Three electrons on a ring with two barriers

Three electrons (ħ = m = 1) move in the continuum on a ring of circumference 8, with −4 ≤ x ≤ 4, in the potential v(x) = 0.2χ[−1.5, −0.5] + 0.5χ[0.5, 1.5], where χ is 1 on its interval and 0 elsewhere. They have the softened Coulomb repulsion w(r) = 1/√(r² + 0.0625) along the chord r = (8/π)|sin(πΔx/8)|. E is the lowest doublet without flux. What does a flux Φ of half a quantum do?

Bounds, including those on w and one-electron levels, are rounded outwards (lower ones down, upper ones up). Gaps come from the printed numbers.

The lowest one-electron levels are:
Φ | orbital | free wavenumber | energy to first order in v | certified at least
0 | 1 | 0 | 0 + 0.088 | 0.061
0 | 2, 3 | ±(1/4)π | 0.308 + 0.088 ± 0.034 | 0.361, 0.431
0 | 4, 5 | ±(1/2)π | 1.234 + 0.087 ± 0.056 | 1.264, 1.383
½ | 1, 2 | ±(1/8)π | 0.077 + 0.087 ± 0.066 | 0.095, 0.209
½ | 3, 4 | ±(3/8)π | 0.694 + 0.087 ± 0.053 | 0.731, 0.830
Dropping w gives E ≥ 2 × 0.061 + 0.361 = 0.483, and w ≥ w(8/π) ≥ 0.390 for each of three pairs raises that to 1.653.

A preliminary trial state gives E ≤ 2.46. Bazley's inequality w ≥ P[P(w + c)⁻¹P]⁻¹P − c holds for any projection P and shift c > 0. If P keeps the orbital products with energy under the cutoff 2.46 + 3c, all others stay at or above 2.46, and a finite matrix gives the bound. Projected singly, the pairs in the orbitals (1,1,2), even or odd under exchange, would trade means for harmonic means:
pair | number | ⟨w⟩ | 1/⟨1/(w + 0.1)⟩ − 0.1
(1,1) even | 1 | 1.019 | 0.671
(1,2) odd | 1.5 | 0.929 − 0.430 ≈ 0.499 | 0.467
(1,2) even | 0.5 | 0.929 + 0.430 ≈ 1.359 | 0.906
First order is about 0.483 + 1.019 + 1.5 × 0.499 + 0.5 × 1.359 ≈ 2.930. The cutoff 2.76 keeps 29 doublets and gives 2.400. The best trial state's main configurations in the first eight orbitals have these uncertified weights.
orbitals | energy | in that matrix's lowest state | in the best trial state
(1,1,2) | 2 × 0.061 + 0.361 = 0.483 | 0.7240 | 0.6631
(2,3,3) | 0.361 + 2 × 0.431 = 1.223 | 0.0849 | 0.1010
(1,2,3) | 0.061 + 0.361 + 0.431 = 0.853 | 0.0591 | 0.0615
(1,1,3) | 2 × 0.061 + 0.431 = 0.553 | 0.0490 | 0.0503
(1,3,4) | 0.061 + 0.431 + 1.264 = 1.756 | 0.0286 | 0.0388
(1,2,5) | 0.061 + 0.361 + 1.383 = 1.805 | 0.0246 | 0.0344
(2,2,3) | 2 × 0.361 + 0.431 = 1.153 | 0.0099 | 0.0123
all others | – | 0.0199 | 0.0386

Rayleigh–Ritz gives upper bounds, and gaps are relative to w's effect, 1.96.
c | cutoff | states | lower | upper | gap | time
0.1 | 2.76 | 29 | 2.400 | 2.490 | 4.6% | 30 ms
0.7 | 4.56 | 72 | 2.432 | 2.451 | 0.97% | 30 ms
2 | 8.46 | 194 | 2.4415 | 2.4475 | 0.31% | 60 ms
5 | 17.46 | 580 | 2.4449 | 2.4464 | 0.077% | 0.21 s
10 | 32.46 | 1482 | 2.44576 | 2.44607 | 0.016% | 1.4 s
At the fixed cutoff 17.46, c = 0.25 gives 2.4417, c = 2.5 gives 2.4441, c = 5 gives 2.4449 and c = 5.5 gives only the omitted states' 17.46 − 3 × 5.5 = 0.96. Altogether 2.44576 ≤ E ≤ 2.44607.

The same method encloses the other states.
state | bound without w | main orbitals and weight | lower | upper | minus E
lowest quartet at Φ = 0 | 0.853 | (1,2,3), 99% | 2.451509 | 2.451549 | [0.005439, 0.005789]
lowest doublet at Φ = ½ | 0.399 | (1,1,2), 72% | 2.37221 | 2.37253 | [−0.07386, −0.07323]
lowest quartet at Φ = ½ | 1.035 | (1,2,3), 99% | 2.624958 | 2.624995 | [0.178888, 0.179235]
The flux lowers the ground state by between 0.07323 and 0.07386. The ground state is a doublet at both fluxes.

Other repulsions give:
w | ground state at Φ = 0 | at Φ = ½ | shift
0.1/√(r² + 0.0625) | doublet [0.72040, 0.72059] | doublet [0.63742, 0.63762] | [−0.08317, −0.08278]
0.25/√(r² + 0.0625) | doublet [1.05112, 1.05173] | doublet [0.96982, 0.97044] | [−0.08191, −0.08068]
0.5/√(r² + 0.0625) | doublet [1.5521, 1.5534] | doublet [1.4742, 1.4756] | [−0.0792, −0.0765]
1.5/√(r² + 0.0625) | quartet [3.23084, 3.23099] | doublet [3.1969, 3.1982] | [−0.03409, −0.03264]